A ground-state bootstrap for a spin-½ chain with XXX, XZZ and ZX terms

Each site n ∈ ℤ has a spin ½, with Pauli matrices Xₙ, Yₙ, Zₙ, and

H = Σₙ [XₙXₙ₊₁Xₙ₊₂ − 2 XₙZₙ₊₁Zₙ₊₂ + ZₙXₙ₊₁].

Without a trial state, bound ⟨Xₙ⟩ and the energy per site, e, in every translation-invariant ground state.

Bounds are rounded outwards (lower ones down, upper ones up). Widths and percentages come from the printed bounds.

A ground state is stationary and no local operator A can lower its energy, so ⟨[H, A]⟩ = 0 and ⟨A†[H, A]⟩ ≥ 0. Here

[H, Xₙ] = 2i(YₙXₙ₊₁ − 2Xₙ₋₂Zₙ₋₁Yₙ − 2Xₙ₋₁YₙZₙ₊₁),
[H, Yₙ] = 2i(Zₙ₋₁Zₙ − XₙXₙ₊₁ + Xₙ₋₂Xₙ₋₁Zₙ + 2Xₙ₋₂Zₙ₋₁Xₙ + 2Xₙ₋₁XₙZₙ₊₁ + Xₙ₋₁ZₙXₙ₊₁ + ZₙXₙ₊₁Xₙ₊₂ − 2ZₙZₙ₊₁Zₙ₊₂),
[H, Zₙ] = 2i(−Zₙ₋₁Yₙ − Xₙ₋₂Xₙ₋₁Yₙ − Xₙ₋₁YₙXₙ₊₁ − YₙXₙ₊₁Xₙ₊₂ + 2YₙZₙ₊₁Zₙ₊₂).

A semidefinite program over locally translation-invariant density matrices on four spins gives only ⟨Xₙ⟩ ≥ −1. Each line adds one equation, or the real part of one inequality, rescaled and with its strings translated to the origin. It was picked for its gain and brevity, from up to 12 violated ones tried at that step. Its value at the previous optimum and the program's new bound follow. Any last steps that gained almost nothing are left out.
- A = Z₁Y₂: ⟨Z₁ + 2X₁X₃ − Z₁X₂X₃ − Z₁Y₂Y₃ − X₁X₂Y₃Y₄ + Z₁Z₂X₃X₄ − 2Z₁Z₂Z₃Z₄⟩ = 0 (was 2.00), and now ⟨Xₙ⟩ ≥ −0.840.
- A = X₁Y₂: ⟨2X₁Z₂ + Z₁X₂ + X₁Z₃ − X₁X₂X₃ + X₁Z₂X₃X₄ − 2X₁Z₂Y₃Y₄ − 2X₁Z₂Z₃Z₄⟩ = 0 (was 0.71), and now ⟨Xₙ⟩ ≥ −0.836.

Starting afresh from ⟨Xₙ⟩ ≤ 1:
- A = Y₂ − iX₁Z₂ − iZ₁X₂: ⟨8X₁ + 4Z₁X₂ − 2Z₁X₃ + 13X₁X₂X₃ + 6X₁Y₂Y₃ − 16X₁Z₂Z₃ + 2Y₁Y₂X₃ − 2Z₁Z₂X₃ + 2X₁X₃X₄ − 4X₁Z₃Z₄⟩ ≤ 0 (was 23.00), and now ⟨Xₙ⟩ ≤ 0.706.
- A = X₁ − 2Z₂ − 2iY₁X₂: ⟨8X₁Z₂ + 4Y₁Y₂ − 17Z₁X₂ − 24X₁X₂X₃ + 12X₁Z₂Z₃ − 8Z₁Z₂X₃ + 8X₁Z₂X₄⟩ ≥ 4 (was −4.45), and now ⟨Xₙ⟩ ≤ 0.662.
- A = X₂ − 2iY₂ − 2Z₁X₂: ⟨20X₁ − 8X₁Z₂ + 17Z₁X₂ − 8Z₁X₃ + 24X₁X₂X₃ + 8X₁Y₂Y₃ − 36X₁Z₂Z₃ + 8Y₁Y₂X₃ − 4Z₁Z₂X₃⟩ ≤ 0 (was 4.09), and now ⟨Xₙ⟩ ≤ 0.648.
- A = 2Z₂ − X₁X₂ + 2iY₁X₂: ⟨2X₁ − 10X₁Z₂ + 10Z₁X₂ + X₁Z₃ + 13X₁X₂X₃ − 6X₁Z₂Z₃ + 6Z₁Z₂X₃ + X₁Z₂X₃X₄ + 2X₁Z₂Y₃Y₄ − 2X₁Z₂Z₃Z₄⟩ ≤ 0 (was 0.81), and now ⟨Xₙ⟩ ≤ 0.644.

Starting afresh from e ≤ 2.124:
- A = 3Y₁ + iX₁X₂: ⟨20Z₁X₂ + 27X₁X₂X₃ − 58X₁Z₂Z₃ − 12Y₁Y₂Z₃ − 12X₁Z₂X₄⟩ ≤ −6 (was 70.46), and now e ≤ 0.460.
- A = X₁ + 2Z₂ + 2iZ₁Y₂: ⟨4X₁Z₂ + 4Y₁Y₂ + 17Z₁X₂ + 28X₁X₂X₃ − 28X₁Z₂Z₃ + 8Z₁X₃X₄ − 16Z₁Z₃Z₄⟩ ≤ −8 (was 15.12), and now e ≤ 0.319.
- A = X₁Z₂ − 2Y₁Y₂: ⟨8Z₁X₂ + 11X₁X₂X₃ − 22X₁Z₂Z₃ + 8X₁Z₂X₄ − 4Z₁X₃X₄ + 8Z₁Z₃Z₄⟩ ≤ 0 (was 18.32), and now e ≤ 0.065.

The state may be averaged over complex conjugation and over the Pauli strings that commute with H, which settles many equations. With the remaining ones that fit the window (for single strings A within it), and the inequalities of all A on k adjacent spins, the bounds are as follows. Widths are those of e, relative to the estimate |e| ≈ 1.8873 from the trial state below.

spins | k | equations | ⟨Xₙ⟩ | e | width / |e| | time
3 | 1 | 1 | −0.991 to 0.703 | −3.098 to 0.235 | 177% | 0.06 s
4 | 2 | 5 | −0.821 to 0.574 | −2.112 to −0.347 | 94% | 0.1 s
5 | 3 | 22 | −0.732 to 0.432 | −2.029 to −0.998 | 55% | 1 s
6 | 3 | 92 | −0.695 to 0.404 | −2.029 to −1.016 | 54% | 22 s

A matrix-product state of bond dimension 32 has ⟨Xₙ⟩ = 0.2846 and proves e ≤ −1.8873. On five spins:

conditions | ⟨Xₙ⟩
equations only | −0.754 to 0.754
equations, k = 1 | −0.754 to 0.602
equations, k = 2 | −0.754 to 0.532
equations, k = 3 | −0.732 to 0.432
e ≤ −1.8873 only | −0.470 to 0.423
equations, k = 3, e ≤ −1.8873 | −0.354 to 0.368

The interval from commutators, of width 1.164, is 1.3 times wider than the one from the trial energy, of width 0.893. On five spins positivity alone gives e ≥ −2.029, and commutators add nothing to these digits. Without a trial state, the best bounds are −0.695 ≤ ⟨Xₙ⟩ ≤ 0.404 and −2.029 ≤ e ≤ −1.016. They come from the first table's row for six spins. The programs' certificates are not printed.